Partition function of an Ising ferromagnet on a wheel of 6 spokes

Spins σ = ±1 on sites a to g have H = −ΣJσσ′ over 12 bonds.
J = 1: ab, ac, ad, ae, af, ag, bc, bg, cd, de, ef, fg
Bound ln Z at kT = 3.

Bounds are rounded outwards (lower ones down, upper ones up), and the gaps between them come from the printed numbers.

As a trial state, keep only the tree ab, ac, ad, ae, af, ag. Correlations multiply along it, with t = tanh(1/3) = 0.3215, so the other bonds' J⟨σσ⟩ are: bc via a, t²; bg via a, t²; cd via a, t²; de via a, t²; ef via a, t²; fg via a, t². Gibbs–Bogoliubov adds (6t²)/T to 7 ln 2 + 6 ln cosh(1/3), so ln Z ≥ 5.386. Retuning the tree's correlations gives 5.620, with ag moving most, to 0.64.

If a random tree contains each bond with probability ρ, then H is the mean of tree models with couplings J/ρ, and convexity bounds ln Z from above. With the two trees
ag, bc, bg, cd, de, ef
ab, ac, ad, ae, af, fg
equally likely, ln Z ≤ 7 ln 2 + 6 ln cosh(2/3) ≤ 6.097. Over all 320 spanning trees, ρ is the effective resistance: 9/20 on ab, ac, ad, ae, af, ag; 11/20 on bc, bg, cd, de, ef, fg. That gives 6.106.

Any n sites can hold Σρ ≤ n − 1, and within that limit the best ρ evens out |J|/ρ. The densest part is the whole graph, with Σ|J| = 12 for six tree bonds. So ln Z ≤ 7 ln 2 + 6 ln cosh(2/3) ≤ 6.097, whatever the signs.

Splitting Z by the relative signs of some spins merges them into one, which feels the sum of their fields. Each line bounds one branch's ln Z with its own best ρ, after any constant ΣJσσ′/T among the merged spins.
a = b: field 2c + d + e + f + 2g; 1/3 + 6 ln 2 + 5 ln cosh(11/15) ≤ 5.7311
a = −b: field d + e + f; −1/3 + 6 ln 2 + 3 ln cosh(5/9) + 2 ln cosh(1/3) ≤ 4.3757
a = b = e: field 2c + 2d + 2f + 2g; 2/3 + 5 ln 2 + 4 ln cosh(5/6) ≤ 5.386
a = b = −e: field 2c + 2g; 5 ln 2 + 2 ln cosh(2/3) + 2 ln cosh(1/3) ≤ 3.990
a = −b = e: field 2d + 2f; 5 ln 2 + 2 ln cosh(2/3) + 2 ln cosh(1/3) ≤ 3.990
a = −b = −e: field 0; −2/3 + 5 ln 2 + 2 ln cosh(1/3) ≤ 2.909
a = b = e = c: field 3d + 2f + 2g; 4/3 + 4 ln 2 + ln cosh(1) + 2 ln cosh(5/6) ≤ 5.1661
a = b = e = −c: field d + 2f + 2g; 4 ln 2 + 2 ln cosh(5/6) + ln cosh(1/3) ≤ 3.4536
a = b = −e = c: field d + 2g; 2/3 + 4 ln 2 + ln cosh(2/3) + 2 ln cosh(1/3) ≤ 3.7559
a = b = −e = −c: field −d + 2g; −2/3 + 4 ln 2 + ln cosh(2/3) + 2 ln cosh(1/3) ≤ 2.4226
a = −b = e = c: field 3d + 2f; 4 ln 2 + ln cosh(1) + ln cosh(2/3) + ln cosh(1/3) ≤ 3.4685
a = −b = e = −c: field d + 2f; 4 ln 2 + ln cosh(2/3) + 2 ln cosh(1/3) ≤ 3.0892
a = −b = −e = c: field d; −2/3 + 4 ln 2 + 2 ln cosh(1/3) ≤ 2.2151
a = −b = −e = −c: field −d; −2/3 + 4 ln 2 + 2 ln cosh(1/3) ≤ 2.2151
The table sums Z over the branches, giving each its own retuned tree for the lower bound. The spins are picked greedily for the upper bound, in an untimed search. Gaps are relative to ln Z − 7 ln 2, which by enumeration is 0.924.
spins merged | ln Z ≥ | ln Z ≤ | gap | time
ab | 5.690 | 5.961 | 29% | 0.05 s
abe | 5.755 | 5.843 | 9.5% | 0.03 s
abec | 5.766 | 5.809 | 4.7% | 0.04 s

Of six rings of 3 bonds, none is frustrated; of six rings of 4 bonds, none is frustrated. Enumeration gives the levels −12 (×2), −6 (×12), −4 (×12), −2 (×12), … and ln Z = 5.776. Bethe's choice ρ = 1 gives 5.507, which the bounds already show to be too low. At other temperatures, without branching, ln Z is bounded as follows.
T | tree ≥ | exact | reweighted ≤
12 | 4.87 | 4.90 | 4.94
6 | 4.97 | 5.05 | 5.18
3/2 | 8.80 | 8.84 | 9.10
3/4 | 16.69 | 16.70 | 16.73